A sum of squares for the Ising model in a tilted field on a square

Each site has a spin ½ with Pauli matrices X, Y, Z, and a string is a product of these. Enclose the lowest eigenvalue E₀ of
  (a) H = −Z₁Z₂ + 3Z₁Z₄ − Z₂Z₃ + 3Z₃Z₄ − 3X₁ − X₂ − 3X₃ − X₄ − Z₁ − Z₂ − Z₃ − Z₄
  (b) H = −2Z₁Z₂ − 2Z₁Z₄ − 2Z₂Z₃ − 2Z₃Z₄ − 3X₁ − 3X₂ − 3X₃ − 3X₄ − 2Z₁ − 2Z₂ − 2Z₃ − 2Z₄
  (c) H = −Z₁Z₂ − Z₁Z₄ − Z₂Z₃ − Z₃Z₄ − 4X₁ − 4X₂ − 4X₃ − 4X₄ − 2Z₁ − 2Z₂ − 2Z₃ − 2Z₄

Bounds are rounded outwards (lower ones down, upper ones up). Unless stated otherwise, percentages come from the rounded numbers as printed.

(a) Giving each term its own lowest eigenvalue, E₀ ≥ −20. The aim is to write the energy as a constant plus squares A†A, whose means cannot be negative. H is unchanged by the site permutation (1 3). Average the ground state over the group that this generates, and write ≃ between operators that then have equal means. Then H ≃ −2Z₁Z₂ + 6Z₁Z₄ − 6X₁ − X₂ − X₄ − 2Z₁ − Z₂ − Z₄. In A†A, two strings with real coefficients leave a cross term only if they commute, and a relative factor i reverses that. Take
  A₁ = 3 − 3X₄ + 2iY₄
    A₁†A₁ = 22 − 18X₄ + 12Z₄
  A₂ = 6Z₂Z₃ + 3Z₃Z₄ − 4Z₃ − 3iY₂Z₃
    A₂†A₂ = 70 + 36Z₂Z₄ − 48Z₂ − 36X₂ − 24Z₄
  A₃ = 6 − Z₂Z₃ + 3Z₃Z₄ − 3X₃ − Z₃
    A₃² = 56 − 12Z₂Z₃ + 36Z₃Z₄ − 36X₃ − 12Z₃ − 6Z₂Z₄ + 2Z₂ − 6Z₄ ≃ 56 − 12Z₁Z₂ + 36Z₁Z₄ − 36X₁ − 12Z₁ − 6Z₂Z₄ + 2Z₂ − 6Z₄
Let W = 2A₁†A₁ + A₂†A₂ + 6A₃², and compare it with the energy term by term:
operator | coefficient in W | in 36H
Z₁Z₂ | 6·(−12) = −72 | −72
Z₁Z₄ | 6·36 = 216 | 216
X₁ | 6·(−36) = −216 | −216
X₂ | −36 | −36
X₄ | 2·(−18) = −36 | −36
Z₁ | 6·(−12) = −72 | −72
Z₂ | −48 + 6·2 = −36 | −36
Z₄ | 2·12 − 24 + 6·(−6) = −36 | −36
Z₂Z₄ | 36 + 6·(−6) = 0 | 0
1 | 2·22 + 70 + 6·56 = 450 | 0
So 36H ≃ W − 450. As ⟨W⟩ ≥ 0, E₀ ≥ −25/2 = −12.5.

For an upper bound, take these blocks side by side (unnormalized, with Z = 1 on ↑):
  7|↑↑⟩ + |↑↓⟩ + 2|↓↑⟩ on sites 1 and 2, with ⟨X₁⟩ = 14/27, ⟨Z₁⟩ = 23/27, ⟨X₂⟩ = 7/27, ⟨Z₂⟩ = 26/27, ⟨Z₁Z₂⟩ = 22/27
  |↑↑⟩ + 7|↑↓⟩ + |↓↑⟩ + 2|↓↓⟩ on sites 3 and 4, with ⟨X₃⟩ = 6/11, ⟨Z₃⟩ = 9/11, ⟨X₄⟩ = 18/55, ⟨Z₄⟩ = −51/55, ⟨Z₃Z₄⟩ = −9/11
A term's mean is the product of its parts' means in the blocks. This gives ⟨H⟩ = −22/27 + 3·(23/27)·(−51/55) − (26/27)·(9/11) + 3·(−9/11) − 3·(14/27) − 7/27 − 3·(6/11) − 18/55 − 23/27 − 26/27 − 9/11 + 51/55 = −536/45 ≤ −11.9111.

Hence −12.5 ≤ E₀ ≤ −11.9111, a gap of 4.9% of the trial energy's depth below the spectrum's mean (at 0). Numerically (uncertified) E₀ ≈ −12.0185, so the lower bound has 82% of the slack. Of the unrounded lower bound's slack in the ground state, in shares rounded to add up, the squares in turn hold 57%, 19%, 24%.

(b) Term by term, E₀ ≥ −28. H is unchanged by the site permutations (1 2 3 4) and (1 3). Average the ground state over the group that these generate, and write ≃ between operators that then have equal means. Then H ≃ −8Z₁Z₂ − 12X₁ − 8Z₁. Take
  A₁ = 3 + 3X₄ − 9Z₁ + 4Z₄ + 7iY₁ − 3iY₁Z₂
    A₁†A₁ = 173 + 18X₄ − 54Z₁ + 24Z₄ − 54Z₁X₄ − 72Z₁Z₄ − 126X₁ + 54X₁Z₂ − 42Z₂ ≃ 173 − 108X₁ − 72Z₁ − 72Z₁Z₂
Let W = A₁†A₁:
operator | in W | in 9H
Z₁Z₂ | −72 | −72
X₁ | −108 | −108
Z₁ | −72 | −72
1 | 173 | 0
So 9H ≃ W − 173. Thus E₀ ≥ −173/9 ≥ −19.2223.

For an upper bound, take these blocks side by side:
  4|↑⟩ + |↓⟩ on site 1, with ⟨X₁⟩ = 8/17, ⟨Z₁⟩ = 15/17
  4|↑⟩ + |↓⟩ on site 2, with ⟨X₂⟩ = 8/17, ⟨Z₂⟩ = 15/17
  4|↑⟩ + |↓⟩ on site 3, with ⟨X₃⟩ = 8/17, ⟨Z₃⟩ = 15/17
  4|↑⟩ + |↓⟩ on site 4, with ⟨X₄⟩ = 8/17, ⟨Z₄⟩ = 15/17
This gives ⟨H⟩ = −2·(15/17)·(15/17) − 2·(15/17)·(15/17) − 2·(15/17)·(15/17) − 2·(15/17)·(15/17) − 3·(8/17) − 3·(8/17) − 3·(8/17) − 3·(8/17) − 2·(15/17) − 2·(15/17) − 2·(15/17) − 2·(15/17) = −5472/289 ≤ −18.9342.

Hence −19.2223 ≤ E₀ ≤ −18.9342, a gap of 1.5% of the trial energy's depth below the spectrum's mean (at 0). Numerically E₀ ≈ −18.9837, so the lower bound has 83% of the slack.

(c) Term by term, E₀ ≥ −28. Average as before. Then H ≃ −4Z₁Z₂ − 16X₁ − 8Z₁. Take
  A₁ = 10 − 2Z₃Z₄ − 8X₃ − 5Z₃
    A₁² = 193 − 40Z₃Z₄ − 160X₃ − 100Z₃ + 20Z₄ ≃ 193 − 40Z₁Z₂ − 160X₁ − 80Z₁
Let W = A₁²:
operator | in W | in 10H
Z₁Z₂ | −40 | −40
X₁ | −160 | −160
Z₁ | −80 | −80
1 | 193 | 0
So 10H ≃ W − 193. Thus E₀ ≥ −193/10 = −19.3.

For an upper bound, take these blocks side by side:
  2|↑⟩ + |↓⟩ on site 1, with ⟨X₁⟩ = 4/5, ⟨Z₁⟩ = 3/5
  2|↑⟩ + |↓⟩ on site 2, with ⟨X₂⟩ = 4/5, ⟨Z₂⟩ = 3/5
  2|↑⟩ + |↓⟩ on site 3, with ⟨X₃⟩ = 4/5, ⟨Z₃⟩ = 3/5
  2|↑⟩ + |↓⟩ on site 4, with ⟨X₄⟩ = 4/5, ⟨Z₄⟩ = 3/5
This gives ⟨H⟩ = −(3/5)·(3/5) − (3/5)·(3/5) − (3/5)·(3/5) − (3/5)·(3/5) − 4·(4/5) − 4·(4/5) − 4·(4/5) − 4·(4/5) − 2·(3/5) − 2·(3/5) − 2·(3/5) − 2·(3/5) = −19.04.

Hence −19.3 ≤ E₀ ≤ −19.04, a gap of 1.4% of the trial energy's depth below the spectrum's mean (at 0). Numerically E₀ ≈ −19.1320, so the lower bound has 65% of the slack.